Weighted cluster bounds for the extended Hubbard model on a chain with four-rings and four sites per cell at n = 1

Spin-½ electrons move on an infinite one-dimensional lattice with sites A, B, C and D in each cell. Each cell's bonds, with the far end's cell offset in brackets, are of four types:
  α: A–B
  β: B–D
  γ: C–D
  δ: A–B(1), B–A(1)
Coordination numbers are 3 for A, 4 for B, 1 for C, and 2 for D.

  H = Σ_bonds [−t T_ij + V q_i q_j] + Σ_sites (U/2) q_i²,

with T_ij = Σ_σ (c†_iσ c_jσ + h.c.) and q_i = n_i − 1. Here t = 1, V = 1 and U = 3. There is n = 1 electron per site, and e is the ground-state energy per site. How well do clusters of 2 to 8 sites bound e from below?

Bounds are rounded outwards (lower ones down, upper ones up), and levels are rounded down unless marked “about”; a tiny safety margin can shift even round values. Unless stated otherwise, gaps and percentages come from the printed numbers.

Single bonds. Sharing each site's terms equally among its bonds writes H as a sum of two-site operators h.
  α, 1 per cell (1 = A, 2 = B): h = −T_12 + q_1 q_2 + 0.5 q_1² + 0.375 q_2². With N = 0 to 4 electrons the lowest levels are 1.875, 0.4375 − 0.0625√257 ≥ −0.5645, −0.0625 − 0.3125√41 ≥ −2.0635, 0.4375 − 0.0625√257 ≥ −0.5645 and 1.875.
  β, 1 per cell (1 = B, 2 = D): h = −T_12 + q_1 q_2 + 0.375 q_1² + 0.75 q_2². The levels are 2.125, 0.5625 − 0.0625√265 ≥ −0.4550, 0.0625 − 0.3125√41 ≥ −1.9385, 0.5625 − 0.0625√265 ≥ −0.4550 and 2.125.
  γ, 1 per cell (1 = C, 2 = D): h = −T_12 + q_1 q_2 + 1.5 q_1² + 0.75 q_2². The levels are 3.25, 1.125 − 0.125√73 ≥ 0.0569, 0.625 − 0.125√281 ≥ −1.4704, 1.125 − 0.125√73 ≥ 0.0569 and 3.25.
  δ, 2 per cell (1 = A, 2 = B): the same h as α.
The minima add, so e ≥ [−2.0635 − 1.9385 − 1.4704 + 2 × (−2.0635)]/4 ≥ −2.3999.

Upper bounds come from trial states. Uncorrelated sites, filled at random so as to minimize just the on-site terms, have energy 0. A Hartree–Fock state (local spins up to 0.27, hardly any net spin) gives e ≤ −0.8117. Matrix-product states of bond dimension 16, 40 and 100 give e ≤ −0.8055, −0.8550 and −0.8791. A gap is the distance from a lower bound to −0.8791, relative to the energy 0.8791 gained over the uncorrelated sites.

Anderson's clusters. Averaging a ground state over the lattice's symmetries keeps its energy and gives equivalent terms equal means. So if a cluster operator h has the same total coefficient, for each type of term, as one cell of H, then 4e = ⟨h⟩, which is at least the lowest level λ of h over all sectors of particle number and Sᶻ. Particle–hole symmetry makes a chemical potential unnecessary. A cluster's means refer to the lowest state of h, or to a mixture if there are several. Several clusters (I, II, …) may share h, and then their λ add. In equal sharing, each of them counts once for every symmetric copy that it has per cell. The table gives the lower bound on e when each total is shared equally, and when the shares are optimized. Sites are named by position, so B1 is site B of cell 1.
row | sites | shape | bonds | largest sector | equal weights | optimized | gap | seconds
(a) | A0 B0 D0; B0 C0 D0; A0 B0 A1 | path; path; path | 1α 1β; 1β 1γ; 1α 1δ | 9 | −1.7547 | −1.5417 | 75% | 0.1
(b) | B0 C0 D0; A0 B0 B1 | path; path | 1β 1γ; 1α 1δ | 9 | −1.5956 | −1.5433 | 76% | <0.1
(c) | A0 B0 C0 D0; A0 B0 A1 B1 | path; 4-ring | 1α 1β 1γ; 2α 2δ | 36 | −1.5780 | −1.4428 | 64% | 0.1
(d) | A0 B0 C0 D0; A0 B1 C1 D1 | path; path | 1α 1β 1γ; 1β 1γ 1δ | 36 | −1.8561 | −1.8561 | 111% | <0.1
(e) | A0 B0 C0 D0 A1 | tree | 1α 1β 1γ 1δ | 100 | −1.4178 | −1.3604 | 55% | 0.1
(f) | A0 B0 C0 D0 A1 B1 | 4-ring, two dangling sites | 2α 1β 1γ 2δ | 400 | −1.3024 | −1.2684 | 44% | 0.5
(g) | A0 A1 B1 C1 D1 A2 | tree | 1α 1β 1γ 2δ | 400 | −1.0959 | −1.0959 | 25% | 0.2
(h) | A0 B0 C0 D0 A1 B1 D1 | 4-ring, three dangling sites | 2α 2β 1γ 2δ | 1225 | −1.3220 | −1.2681 | 44% | 2
(i) | A0 B0 A1 B1 C1 D1 A2 | 4-ring, three dangling sites | 2α 1β 1γ 3δ | 1225 | −1.1131 | −1.0351 | 18% | 2
(j) | A0 B0 A1 B1 C1 D1 A2 B2 | two 4-rings, two dangling sites | 3α 1β 1γ 4δ | 4900 | −1.1180 | −1.0207 | 16% | 10
With equal weights (d), (h), (i) and (j) each lose to some smaller cluster. Optimized, (i) with 7 sites beats every equal-weight row. At equal size, optimized (g) beats (f) despite having fewer bonds.

Number the sites as listed, from 1. Row (a) has bonds α 12, β 23 in I, β 13, γ 23 in II and α 12, δ 23 in III. Its optimized weights round to
  h on I = 0, so it is unused.
  h on II = −T_13 − T_23 − 0.34 q_1² + 1.5 q_2² + 1.5 q_3² + q_1 q_3 + q_2 q_3.
  h on III = −T_12 − 2 T_23 + 0.05 q_1² + 1.45 q_3² + 1.84 q_2² + q_1 q_2 + 2 q_2 q_3.
With 0, 1, 2, … electrons the lowest levels are about 0.000, 0.000, 0.000, 0.000, 0.000, 0.000, 0.000 on I; 4.66, 0.34, −2.16, −2.359, −2.16, 0.34, 4.66 on II; 6.34, −0.05, −3.810, −3.807, −3.810, −0.05, 6.34 on III. The proved minima give e ≥ [−0.0001 − 2.3588 − 3.8099]/4 = −1.5422. A separate certificate, not shown, has less rounded coefficients, and its own minima over all particle numbers give −1.5417.

Row (e) has bonds α 12, β 24, γ 34, δ 25. Its optimized weights round to
  h = −T_12 − T_24 − T_34 − 2 T_25 + 0.06 q_1² + 1.44 q_5² + 1.5 q_2² + 1.5 q_3² + 1.5 q_4² + q_1 q_2 + q_2 q_4 + q_3 q_4 + 2 q_2 q_5.
The levels are about 11.00, 3.93, −1.01, −3.95, −5.442, −5.441, −5.442, −3.95, −1.01, 3.93, 11.00. The proved minimum gives e ≥ −5.4420/4 = −1.3605. A separate certificate with less rounded coefficients gives −1.3604.

Row (f) has bonds α 12 56, β 24, γ 34, δ 16 25. Its optimized weights round to
  h = −0.52 T_12 − 0.48 T_56 − T_24 − T_34 − 0.11 T_16 − 1.89 T_25 + 0.06 q_1² + 1.44 q_5² + 1.5 q_2² + 1.5 q_3² + 1.5 q_4² + 0.76 q_1 q_2 + 0.24 q_5 q_6 + q_2 q_4 + q_3 q_4 − 0.07 q_1 q_6 + 2.07 q_2 q_5.
The levels are about 11.00, 4.14, −0.63, −3.53, −5.067, −5.069, −5.075, −5.069, −5.067, −3.53, −0.63, 4.14, 11.00. The proved minimum gives e ≥ −5.0754/4 ≥ −1.2689. A separate certificate with less rounded coefficients gives −1.2684.

Row (i) has bonds α 12 34, β 46, γ 56, δ 14 23 47. In its certificate, h is the sum over rows of the coefficient times the average of the operators.
operators | equal share | mean at equal shares (uncertified) | optimized coefficient, rounded
T_ij on α bonds, total −1:
  T_12 | 1/2 | 0.67 | −0.3
  T_34 | 1/2 | 0.27 | −0.7
T_ij on δ bonds, total −2:
  T_14 | 1/3 | 0.89 | −1.01
  T_23 | 1/3 | 1.70 | −0.27
  T_47 | 1/3 | 1.49 | −0.72
q_i² on A, total 1.5:
  q_1² | 1/3 | 0.25 | 0.59
  q_3² | 1/3 | 0.38 | 0.19
  q_7² | 1/3 | 0.35 | 0.72
q_i² on B, total 1.5:
  q_2² | 1/2 | 0.41 | −0.2
  q_4² | 1/2 | 0.46 | 1.7
q_i q_j on α bonds, total 1:
  q_1 q_2 | 1/2 | −0.09 | −0.01
  q_3 q_4 | 1/2 | −0.05 | 1.01
q_i q_j on δ bonds, total 2:
  q_1 q_4 | 1/3 | −0.12 | 1.15
  q_2 q_3 | 1/3 | −0.31 | −0.2
  q_4 q_7 | 1/3 | −0.26 | 1.05
The terms that leave no choice add −T_46 − T_56 + 1.5 q_5² + 1.5 q_6² + q_4 q_6 + q_5 q_6.
The levels are about 11.00, 4.35, −0.08, −2.64, −3.87, −4.141, −4.100, −4.140, −4.100, −4.141, −3.87, −2.64, −0.08, 4.35, 11.00. The proved minimum gives e ≥ −4.1407/4 ≥ −1.0352. A separate certificate with less rounded coefficients gives −1.0351. Equal weights let ⟨T_23⟩ exceed ⟨T_14⟩ by 0.81, and the optimum brings both to about 1.18.

Reweighting (i) gains 0.0780, or 33% of its gap at equal weights. By the unrounded bounds of separate runs, reweighting only T_ij gives 62% of that gain, only q_i q_j gives 29% and only q_i² gives 9%. Reweighting all but T_ij gives 66%, all but q_i q_j gives 87% and all but q_i² gives 65%.

The gap 0.1560 of (i) splits among the terms of H by the difference of their uncertified means:
term | coefficient per site | mean in the bound | in the best trial state | part of the gap
T_ij on α bonds | −0.25 | 0.717 | 0.637 | 0.020
T_ij on β bonds | −0.25 | 0.640 | 0.742 | −0.026
T_ij on γ bonds | −0.25 | 1.700 | 1.638 | 0.016
T_ij on δ bonds | −0.5 | 1.177 | 0.922 | 0.128
q_i² on A | 0.375 | 0.326 | 0.342 | 0.006
q_i² on B | 0.375 | 0.435 | 0.390 | −0.017
q_i² on C | 0.375 | 0.291 | 0.277 | −0.005
q_i² on D | 0.375 | 0.323 | 0.329 | 0.002
q_i q_j on α bonds | 0.25 | −0.099 | −0.089 | 0.003
q_i q_j on β bonds | 0.25 | −0.082 | −0.093 | −0.003
q_i q_j on γ bonds | 0.25 | −0.260 | −0.244 | 0.004
q_i q_j on δ bonds | 0.5 | −0.175 | −0.119 | 0.028

Result: −1.0207 ≤ e ≤ −0.8791, a gap of 16%. The lower bound comes from row (j), by a separate certificate that is not shown. The best mean-field energy found, −0.8117, is too high by 0.0674 to 0.2090.